An exciton in a dielectric quantum well

Both carriers lie in the midplane of a slab of width L = 4, with 7/3 times its surroundings' permittivity, so v = 1/r + 2Σ 0.4ⁿ/√(r² + 16n²) over n ≥ 1. In excitonic units the relative motion in the continuum plane has H = −½∇² + V, with V = −v. Enclose E, the lowest level with angular momentum m = 0.

Bounds are rounded outwards (lower ones down, upper ones up), and coefficients so as to lower each tangent and raise the parabola. Gaps and percentages come from the printed numbers.

Near 0, v ≈ 1/r + 0.2554, and far out v ≈ (7/3)/r − (1120/27)/r³. Since V ≥ −(7/3)/r, the Coulomb level with no nodes, n = 1/2, gives E ≥ −(7/3)²/(2·0.5²) = −98/9. V is convex in 1/r, so it lies above its tangent at r = 0.25, −0.255 − 1.001/r. Hence E ≥ −0.255 − 1.001²/(2·0.5²) ≥ −2.26. V is concave in r², so it lies below the parabola −1.755 + 0.5061r² that touches at r = 1. Its frequency is ω = √1.0122, so E ≤ −1.755 + ω ≤ −0.748.

The positive function ψ = (r + 29)^(2.639) exp(−2.091r) has
  Hψ/ψ = V − 2.1861405 + 1/r + 5.563649/(r + 29) − 2.1626605/(r + 29)².
Interval arithmetic shows that this exceeds −2.27 everywhere, so by Barta's theorem E does too.
Some values, each from the unrounded v:
r | r·v | V | tangent | parabola | Hψ/ψ
0.01 | 1.00 | −100 | −100 | −1.75 | −2.25
0.05 | 1.01 | −20.3 | −20.3 | −1.75 | −2.25
0.1 | 1.03 | −10.3 | −10.3 | −1.75 | −2.25
0.2 | 1.05 | −5.26 | −5.26 | −1.73 | −2.25
0.4 | 1.10 | −2.75 | −2.76 | −1.67 | −2.25
0.5 | 1.13 | −2.25 | −2.26 | −1.63 | −2.25
0.7 | 1.18 | −1.68 | −1.69 | −1.51 | −2.25
1 | 1.25 | −1.25 | −1.26 | −1.25 | −2.25
2 | 1.47 | −0.733 | −0.756 | 0.269 | −2.24

Temple's E ≥ ⟨H⟩ − variance/(ρ − ⟨H⟩) needs a floor ρ under all but one level of m = 0. The tangent at r = 2.1, with n = 3/2, gives −0.1899 − 1.087²/(2·1.5²) ≥ −0.4525. That is used as ρ. The trial φ = exp(−2r) has Hφ = (−2)exp(−2r) + (V + 1/r)φ, so ⟨H⟩ ≈ 2.000 − 4.253 = −2.253, the first term being kinetic, with variance 1.12e-5. Subtracting 1.12e-5/1.80 gives E ≥ −2.254.

Lehmann's and Ritz's bounds from (1 + (α − 2)r)exp(−αr), with a geometric sequence of α chosen afresh in each row. The moments (uncertified) are Ritz's, and the variance is that of the mixture with the highest Temple bound. Gaps are relative to the binding at the best upper bound.
functions | first α | ratio | ⟨r⟩ | ⟨v⟩ | variance | lower | upper | gap/binding | seconds, given the α
1 | 2 | – | 0.500 | 4.25 | 1.1e-5 | −2.2530650 | −2.2530587 | 2.8e-6 | 0.05
2 | 1.7 | 1.2 | 0.499 | 4.26 | 8.6e-7 | −2.25306397 | −2.25306376 | 9.3e-8 | 0.02

So −2.25306397 ≤ E ≤ −2.25306376. Half of the variance comes from r < 1.4 with one function, and from r < 1.6 with 2. Relative to the binding energy, the earlier lower bounds fall short of the best upper one by 383% (Coulomb), 0.31% (tangent) and 0.75% (Barta).

Varying L:
L | tangent | parabola | lower | upper
1.4 | −2.723 | −1.126 | −2.6876 | −2.6875
2.8 | −2.367 | −0.846 | −2.3584 | −2.3583
4 | −2.26 | −0.748 | −2.2531 | −2.2530
5.6 | −2.187 | −0.679 | −2.1816 | −2.1815
11.2 | −2.097 | −0.59 | −2.0912 | −2.0911